Is there a gap in a qutrit chain with the move 01 ↔ 02?

Each site of an infinite chain has the states |0⟩, |1⟩, |2⟩, and H = Σhᵢ, where hᵢ acts on 2 consecutive sites as P₁ + 2P₂, with orthogonal projectors on
P₁: |01⟩ − 2|02⟩
P₂: the span of |20⟩, |21⟩
Bound Δ, the infimum of the positive spectrum over all finite defects and domain walls between zero-energy states.

All bounds are rounded outwards (lower ones down, upper ones up). The percentage width comes from the printed bounds.

The moves conserve the count N(1) + N(2). Up to period 3, the repeating patterns on which no term acts are 0, 1 and 2.

Upper bounds. H maps a finite defect in such patterns only to other shapes and positions of it, and any positive level among these is at least Δ. A search of thousands of defects for low levels gave these examples:
- …222 000… cannot move. On it H = 2.
- …000 222… and …000 1 222… form a closed class, which stays in place. On it 5H = [[4,−2], [−2,1]]. Here there is 1 zero mode, and the next level is 1.
- …000 111… and …000 2 111… form a closed class, which stays in place. On it 5H = [[1,−2], [−2,14]]. Here the lowest level is (15 − √185)/10 ≤ 0.139853.

On 3 sites, h₁+h₂ splits the strings on which it acts into connected classes:
001 002 (and 2 more with this spectrum): [[1,−2], [−2,4]]/5, eigenvalues 0, 1
010 020 (and 1 more with this spectrum): [[1,−2], [−2,14]]/5, characteristic polynomial 5x² − 15x + 2, eigenvalues (15 − √185)/10, (15 + √185)/10
120 (and 7 more with this spectrum): 2
201 202: [[11,−2], [−2,14]]/5, eigenvalues 2, 3

A short certificate, checked exactly, is M = {h₁,h₂} + ΣᵢΣ_P aᵢ(P) g(P) Pᵢ ≥ 0, where h = Σg(P) P:
projector | g | a₁, a₂ | g − Σa
P₁ | 1 | 0.87, 0.01 | 0.12
P₂ | 2 | 0.01, 1.87 | 0.12
The anticommutators have total weight 1 at distance 1, as in H², and farther terms commute and have products ≥ 0. So the translates of M add up to at most H² − 0.12H, and Δ ≥ 0.12. On each class of connected states on which a term acts, M is
001 002 (and 1 more with this spectrum): [[1,−2], [−2,4]]/500, eigenvalues 0, 1/100
010 020 (and 1 more with this spectrum): [[87,−574], [−574,3818]]/500, eigenvalues 0.00138, 7.81
012 022: [[87,−174], [−174,348]]/500, eigenvalues 0, 87/100
120 (and 3 more with this spectrum): 187/50
200 (and 3 more with this spectrum): 1/50
201 202: [[411,−802], [−802,1614]]/500, eigenvalues 1/50, 403/100

Lower bounds. Let εₘ be the least nonzero level of m consecutive terms with open ends. Terms more than 1 apart commute, so their products are ≥ 0, and ‖h‖ ≤ 2. Squaring the block and adding its translates, as Knabe did, then gives Δ ≥ (mεₘ − 2)/(m − 1), which no length below makes positive. More flexibly, a semidefinite program makes Σᵢⱼhᵢhⱼ/(m − |i − j|) − γΣhᵢ/m + Y⊗1 − 1⊗Y ≥ 0 on the block, where Y acts on the excited states of m − 1 terms, within each class of strings that they connect. Over all translates Y cancels and only distant products are missing, so H² ≥ γH and Δ ≥ γ.
m | largest matrix | εₘ ≥ | in the class of | unknowns in Y | γ | seconds
2 | 2 | 0.1398 | 010 | 3 | 0.139852 | 0.03
3 | 4 | 0.1398 | 0010 | – | not run | 0.01
4 | 4 | 0.1398 | 00010 | – | not run | 0.02
5 | 8 | 0.1398 | 000010 | – | not run | 0.06
6 | 8 | 0.1398 | 0000010 | – | not run | 0.1

What mattered at m = 2. Each version of that inequality is limited by a worst block state (uncertified), whose products at distance 0, 1, … add up to about the best γ, in units of its energy. With Y = 0 it has 60, 40% of its energy on successive terms (averaged over degenerate states), whereas Y forces equal shares.
version | % of its energy in the leading parts of h | products by distance | γ
Y = 0 | P₁: 60, P₂: 40 | 1.403, −2.482 | none
full | P₁: 68, P₂: 32 | 1.316, −1.176 | 0.139852

So 0.139852 ≤ Δ ≤ 0.139853, a width of under 0.001% of the upper bound.